Three quarks of masses 2, 2 and 3 with linear forces alone

In the 3D continuum (ħ = 1), with no exchange symmetry imposed, H = p₁²/4 + p₂²/4 + p₃²/6 + Σ rᵢⱼ. Bound the lowest energy E at zero total momentum.

Final and intermediate bounds are rounded outwards (lower ones down, upper ones up), with their coefficients rounded in the safe direction. Gaps come from the printed numbers.

1. Sharing the kinetic energy. Each of these momenta is conjugate to its pair's separation, and is squared using p₁ + p₂ + p₃ = 0:
k₁₂ = p₁/2 − p₂/2, k₁₂² = p₁²/2 + p₂²/2 − p₃²/4
k₁₃ = 0.56p₁ − 0.44p₃, k₁₃² = 0.56p₁² − 0.2464p₂² + 0.44p₃²
k₂₃ = 0.56p₂ − 0.44p₃, k₂₃² = −0.2464p₁² + 0.56p₂² + 0.44p₃²
The kinetic energy is at least 0.323k₁₂² + 0.281k₁₃² + 0.281k₂₃², term by term:
p₁²: (1/2)·0.323 + 0.56·0.281 − 0.2464·0.281 ≤ 1/4
p₂²: (1/2)·0.323 − 0.2464·0.281 + 0.56·0.281 ≤ 1/4
p₃²: −(1/4)·0.323 + 0.44·0.281 + 0.44·0.281 ≤ 1/6

2. The pairs. H is at least the sum of three pair Hamiltonians, each its ak² plus its potential. If φu > 0 and Q = r(h − ε)(φu)/φ ≥ 0, then h ≥ ε, by Barta's inequality. The polynomial u is the series solution of Q = 0, cut off and rounded down.
As 0.323 ≥ 1/3.10, pair 12 is at least h/3.10, with h = −∇² + 3.10r.
ε = 4.83, φ = exp(−2.8r): Q = −ru″ − (2 − 5.6r)u′ + (5.6 − 12.67r + 3.1r²)u.
Then u = 1 + 2.8r + 3.11r² + 1.65r³ gives Q ≥ 0.03r + 0.072r² + 6.236r³ − 11.27r⁴ + 5.115r⁵ ≥ 0, as 11.27² ≤ 4·6.236·5.115.
As 0.281 ≥ 1/3.56, pairs 13 and 23 are each at least h/3.56, with h = −∇² + 3.56r.
ε = 5.30, φ = exp(−3r): Q = −ru″ − (2 − 6r)u′ + (6 − 14.3r + 3.56r²)u.
Then u = 1 + 3r + 3.616r² + 2.145r³ gives Q ≥ 0.004r + 0.008r² + 10.451r³ − 17.801r⁴ + 7.6362r⁵ ≥ 0, as 17.801² ≤ 4·10.451·7.6362.
So E ≥ 4.83/3.10 + 5.30/3.56 + 5.30/3.56 ≥ 4.535.

3. A Gaussian. Take ψ = exp(−(3r₁₂² + 4r₁₃² + 4r₂₃²)/2), and read its coefficients as conductances, with Laplacian
L = [7, −3, −4; −3, 7, −4; −4, −4, 8].
With node 3 grounded, its inverse is [7, 3; 3, 7]/40.
The resistances Rᵢⱼ are 8 (12), 7 (13) and 7 (23), over 40. Each component of rᵢⱼ has the variance Rᵢⱼ/2, so ⟨r⟩ = 2√(R/π) and ⟨1/r⟩ = 2/√(πR), while ⟨pᵢ²⟩ = 3Lᵢᵢ/2. The kinetic energy is (3/4)(7/2 + 7/2 + 8/3) = 29/4, and Σ⟨r⟩ = 2(√8 + √7 + √7)/√(40π) ≤ 1.4487.

4. The upper bound. Stretching that state by t gives ⟨H⟩ ≤ 29/(4t²) + 1.4487t. At t = 2.16, E ≤ 4.684.

Result: 4.535 ≤ E ≤ 4.684. The gap is 9.6% of the trial state's kinetic energy, (29/4)/2.16² ≈ 1.55. Exact pair levels, which guided each ε, would give 4.666, and a basis of Gaussians gives 4.673 (both uncertified).

Second case. With no exchange symmetry imposed, H = p₁²/4 + p₂²/4 + p₃²/6 + Σ (rᵢⱼ − 1/(10rᵢⱼ)).

1. Sharing the kinetic energy. As in the last case.

2. The pairs.
As 0.323 ≥ 1/3.10, pair 12 is at least h/3.10, with h = −∇² − 0.31/r + 3.10r.
ε = 4.44, φ = exp(−2.8r): Q = −ru″ − (2 − 5.6r)u′ + (5.29 − 12.28r + 3.1r²)u.
Then u = 1 + 2.64r + 2.74r² + 1.32r³ gives Q ≥ 0.01 + 0.0296r + 0.0234r² + 3.695r³ − 7.716r⁴ + 4.092r⁵ ≥ 0, as 7.716² ≤ 4·3.695·4.092.
As 0.281 ≥ 1/3.56, pairs 13 and 23 are each at least h/3.56, with h = −∇² − 0.356/r + 3.56r.
ε = 4.83, φ = exp(−3r): Q = −ru″ − (2 − 6r)u′ + (5.644 − 13.83r + 3.56r²)u.
Then u = 1 + 2.82r + 3.16r² + 1.69r³ gives Q ≥ 0.004 + 0.04608r + 0.03444r² + 6.294r³ − 12.13r⁴ + 6.016r⁵ ≥ 0, as 12.13² ≤ 4·6.294·6.016.
So E ≥ 4.44/3.10 + 4.83/3.56 + 4.83/3.56 ≥ 4.145.

3. A Gaussian. Take ψ = exp(−(3r₁₂² + 4r₁₃² + 4r₂₃²)/2), and read its coefficients as conductances, with Laplacian
L = [7, −3, −4; −3, 7, −4; −4, −4, 8].
With node 3 grounded, its inverse is [7, 3; 3, 7]/40.
The resistances Rᵢⱼ are 8 (12), 7 (13) and 7 (23), over 40. The kinetic energy is (3/4)(7/2 + 7/2 + 8/3) = 29/4, Σ⟨1/r⟩ = 2√(40/π)·(1/√8 + 1/√7 + 1/√7) ≥ 7.9178, and Σ⟨r⟩ = 2(√8 + √7 + √7)/√(40π) ≤ 1.4487.

4. The upper bound. Stretching that state by t gives ⟨H⟩ ≤ 29/(4t²) + 1.4487t − 0.79178/t. At t = 2.1, E ≤ 4.310.

Result: 4.145 ≤ E ≤ 4.310. The gap is 10.1% of the trial state's kinetic energy, (29/4)/2.1² ≈ 1.64. Exact pair levels would give 4.280, and a basis of Gaussians gives 4.290 (both uncertified).